First hole band in a continuum model of WSe₂/MoS₂ at 2°

Take a moiré period of 6.3 nm and a mass of 0.43 mₑ, rounded so that a wave p = (h, j), in reciprocal vectors 60° apart, costs 118|p|² = 118(h² + hj + j²) meV. Summing over g = (1, 0), (−1, 1), (0, −1), and with illustrative couplings, one valley's holes see −10 Σ cos(g·r + 30°). K is (1/3, 1/3). With bands E₁(k) ≤ E₂(k) ≤ …, bound the first one's width W and the gap Δ = min E₂ − max E₁.

Bounds not marked as approximate are rounded outwards (lower ones down, upper ones up), scaled squared distances up and margins down. Percentages and bounds on W and Δ come from the printed numbers.

The potential is at least −26, so H ≥ 118|p|² − 26. Using that on the waves beyond a cutoff, in the Schur complement, gives a lower matrix to set against Ritz's. At Γ and ±K, combine each wave with its turns by 120°, which takes (1, 0) to (−1, 1), and by 240°, weighted by 1, ωᵐ and ω²ᵐ, with ω = exp(2πi/3). H conserves this rotation index m, and the waves with |p|² ≤ 1/3 give these small matrices:

k | m | diagonal entry | lowest level ≤ | with more waves
Γ | 0 | 0 | 0 | [−1.3, −1.2]
Γ | 1 | – | – | [112.7, 112.8]
Γ | 2 | – | – | [112.7, 112.8]
K | 0 | 118/3 − 10 cos 30° ≈ 30.67 | 30.7 | [29.8, 29.9]
K | 1 | 118/3 − 10 cos 150° ≈ 47.99 | 48.0 | [47.1, 47.2]
K | 2 | 118/3 − 10 cos 270° = 118/3 | 39.4 | [39.1, 39.2]

Time reversal gives −K the levels of K, with m = 1 and 2 exchanged. In the whole zone |k| ≤ 1/√3, and one lower matrix serves for all levels below 110 if the omitted waves lie higher:

waves | omitted waves at least | upper − lower for E₁ and E₂ at the corners
13 | 118(√4 − 1/√3)² − 26 ≈ 213 | up to about 0.26
19 | 118(√7 − 1/√3)² − 26 ≈ 479 | up to about 0.00046

The symmetry k → −k, the rotations and a mirror with complex conjugation leave 1/12 of the zone, a triangle with corners Γ = (0, 0), M = (1/2, 0) and K = (1/3, 1/3). Cut it into cells, and let μ ≤ E₁ be the lower matrix's least eigenvalue. For any point c, μ − 118|k − c|² is concave in k, so its least value at the corners bounds the whole cell. With rounded entries, four triangles give E₁ ≥ −1.5:

corners | μ there | c | 118 × squared distance to c | least difference
Γ, (1/4, 0), (1/12, 1/12) | −1.3, 5.9, 1.1 | Γ | 0, 7.4, 2.5 | −1.5
(1/12, 1/12), (1/4, 0), (1/6, 1/6) | 1.1, 5.9, 8.2 | (1/12, 1/12) | 0, 2.5, 2.5 | 1.1
(1/6, 1/6), M, K | 8.2, 23.2, 29.8 | (1/6, 1/6) | 0, 9.9, 9.9 | 8.2
(1/4, 0), M, (1/6, 1/6) | 5.9, 23.2, 8.2 | (0.25, 0.01) | 0.1, 7.1, 2.2 | 5.8

From above, freeze each cell's lowest state at its centre. Its energy is convex in k, so the corners prove E₁ ≤ 34.8:

corners | frozen state's energy there
Γ, M, (1/6, 1/6) | −0.9, 27.6, 8.4
(1/6, 1/6), (1/3, 1/12), (1/4, 1/4) | 8.5, 15.4, 20.0
(1/4, 1/4), (1/3, 1/12), K | 20.0, 15.9, 34.8
(1/3, 1/12), M, K | 17.1, 24.9, 33.9

E₂ is bounded from below like E₁, after adding to the lower matrix a large multiple of the projector on the centre's lowest state, which has rank one. Conversely, E₁ ≤ −1.2701 at Γ, E₁ ≥ 29.8646 at K and E₂ ≤ 33.3219 at M, so Δ ≤ 3.4573 and W ≥ 31.1347. The slack is the distance to that, as a share of it. Now bisect the worst cell repeatedly, each half keeping its parent's bound if that is better. Here the corner values and distances aren't rounded.

triangles, at most | min E₁ ≥ | max E₁ ≤ | min E₂ ≥ | W ≤ | slack | time
4 | −1.3 | 34.8 | 29.9 | 36.1 | 16% | 0.1 s
16 | −1.28 | 30.16 | 33.02 | 31.44 | 0.98% | 0.5 s
64 | −1.2715 | 29.8650 | 33.3215 | 31.1365 | 0.0058% | 1.9 s

So 31.1347 ≤ W ≤ 31.1365 and 3.4565 ≤ Δ ≤ 3.4573 meV. The band is isolated, with Δ/W ≥ 0.11, and has m = 0, 0 and 0 at Γ, K and −K.

As the amplitude varies from its 10 meV, these are the lowest state's m and the least margin by which it lies below the next:

amplitude | Γ | K | −K
2 | 0, by 116 | 0, by 1.7 | 0, by 1.7
6 | 0, by 112 | 0, by 5.4 | 0, by 5.4
20 | 0, by 104 | 0, by 19 | 0, by 19
60 | 0, by 119 | 0, by 66 | 0, by 66